Young-diagram inequalities for an SU(3) strip with three sites, one triangle and one square per cell

For each n ∈ ℤ, the sites aₙ, bₙ and cₙ have three states (colours), P swaps two sites, and

H = Σₙ [P(aₙ, bₙ) + P(bₙ, aₙ₊₁) + P(aₙ, cₙ) + P(cₙ, aₙ₊₁) + P(bₙ, bₙ₊₁)].

Bound the ground-state energy per cell, e, in exact rationals.

Bounds and percentage ranges are rounded outwards (lower ends down, upper ends up), but values after ≈ are rounded to the nearest. The gap and percentages come from the printed bounds.

Averaged over n, let x = ⟨P(aₙ, bₙ) + P(bₙ, aₙ₊₁)⟩/2, y = ⟨P(aₙ, cₙ) + P(cₙ, aₙ₊₁)⟩/2 and z = ⟨P(bₙ, bₙ₊₁)⟩, so that e = 2x + 2y + z. A block here is two groups of sites, with one coupling inside each and one between them. The sum P(A) of all swaps in a group equals Σ(column − row) over the boxes of its Young diagram, which has at most three rows and is written by row lengths. The swaps across are P(A; B) = P(A ∪ B) − P(A) − P(B), and α⊗β → γ gives the diagrams of A, B and A ∪ B. A block's lowest level, averaged over its images under the lattice's symmetries, is a linear inequality on the means, and a linear program combines these.

Single bonds give x ≥ −1, y ≥ −1 and z ≥ −1, so e ≥ −2 − 2 − 1 = −5. Such blocks of three gain nothing in x, y and z alone.

Blocks of four sites:
- P(a₁, a₂; b₁, c₁) is least for [11]⊗[2] → [211], at −2 + 1 − 1 = −2, tied with [2]⊗[11] → [211] and [2]⊗[2] → [22], so x + y ≥ −1 (the last optimum had −2).
Then e = 2(x + y) + z ≥ −2 − 1 = −3. An optimal point is x = 0, y = −1, z = −1. Such blocks of five or six gain nothing in x, y and z alone.

Bring in the uncoupled p = ⟨P(aₙ, aₙ₊₁)⟩, which must cancel in the end:
- P(a₁, b₁, c₁, b₂, c₂; a₂) is least for [32]⊗[1] → [321], at 0 − 2 = −2, tied with [41]⊗[1] → [411], so 2x + 2y + p ≥ −2.
- P(b₁, a₂, a₃, b₃; b₂) is least for [22]⊗[1] → [221], at −2 − 0 = −2, tied with [31]⊗[1] → [311], so x + z ≥ −1.
- 2P(a₁, a₂; c₁) − P(a₁, a₂) is least for [11]⊗[1] → [111], at 2(−3 + 1) − (−1) = −3, tied with [2]⊗[1] → [21], so 4y − p ≥ −3.
Then e = (1/2)(x + y) + (1/4)(2x + 2y + p) + (x + z) + (1/4)(4y − p) ≥ −1/2 − 1/2 − 1 − 3/4 = −11/4 = −2.75. An optimal point is x = −1/4, y = −3/4, z = −3/4, p = 0.

All two-group blocks of up to six among seven consecutive sites (ordered a₁, b₁, c₁, a₂, …), with 13 unknowns, stay at −11/4. The uncoupled p was picked with hindsight, by trying subsets of the means in this program's certificate.

From above, take products of antisymmetrized blocks. A swap is −1 inside one, and between blocks its mean is the chance of equal colours. Periods of 1, 2, 3 and 4 cells were searched.
- Single sites, repeated every two cells: give colour 1 to a₁, a₂, colour 2 to b₁, c₁, c₂ and colour 3 to b₂. Then x = 0, y = 0 and z = 0, so e ≤ 0.
- Pairs, repeated every three cells: antisymmetrize a₂c₂ in colours {1, 2}, b₂b₃ in colours {1, 2} and c₃a₄ in colours {1, 2}; give colour 3 to b₁, c₁, a₃. Then x = (4×0 + 2×1/2)/6 = 1/6, y = (4×0 − 2×1)/6 = −1/3 and z = (2×0 − 1)/3 = −1/3, so e ≤ −2/3 ≈ −0.6667.
- Up to three sites, repeated every two cells: antisymmetrize c₁a₂c₂ in a singlet and b₂a₃b₃ in a singlet. Then x = (−2×1 + 2×1/3)/4 = −1/3, y = (−2×1 + 2×1/3)/4 = −1/3 and z = (1/3 − 1)/2 = −1/3, so e ≤ −5/3 ≈ −1.6667.

Numerically, weighted clusters of 9 sites certify e ≥ −2.422 (0.6 s for the best cluster tried), and a matrix-product state of bond dimension 32 certifies e ≤ −2.323 (4 s). The gap between the rational bounds −11/4 and −5/3 is 1.08, about 27% of the best upper bound's depth below the infinite-temperature energy of 5/3. By the numerical bounds, the rational lower bound's own error is 30 to 40% of that gap.

The matrix-product state has x = −0.407, y = −0.550, z = −0.409 and p = 0.480 (uncertified). Its excess over −11/4 is the sum of each inequality's slack times its multiplier:

inequality | slack | multiplier | product
x + y ≥ −1 | 0.043 | 1/2 | 0.022
2x + 2y + p ≥ −2 | 0.566 | 1/4 | 0.142
x + z ≥ −1 | 0.184 | 1 | 0.184
4y − p ≥ −3 | 0.320 | 1/4 | 0.080

These products, from the rounded means, add up to 0.428.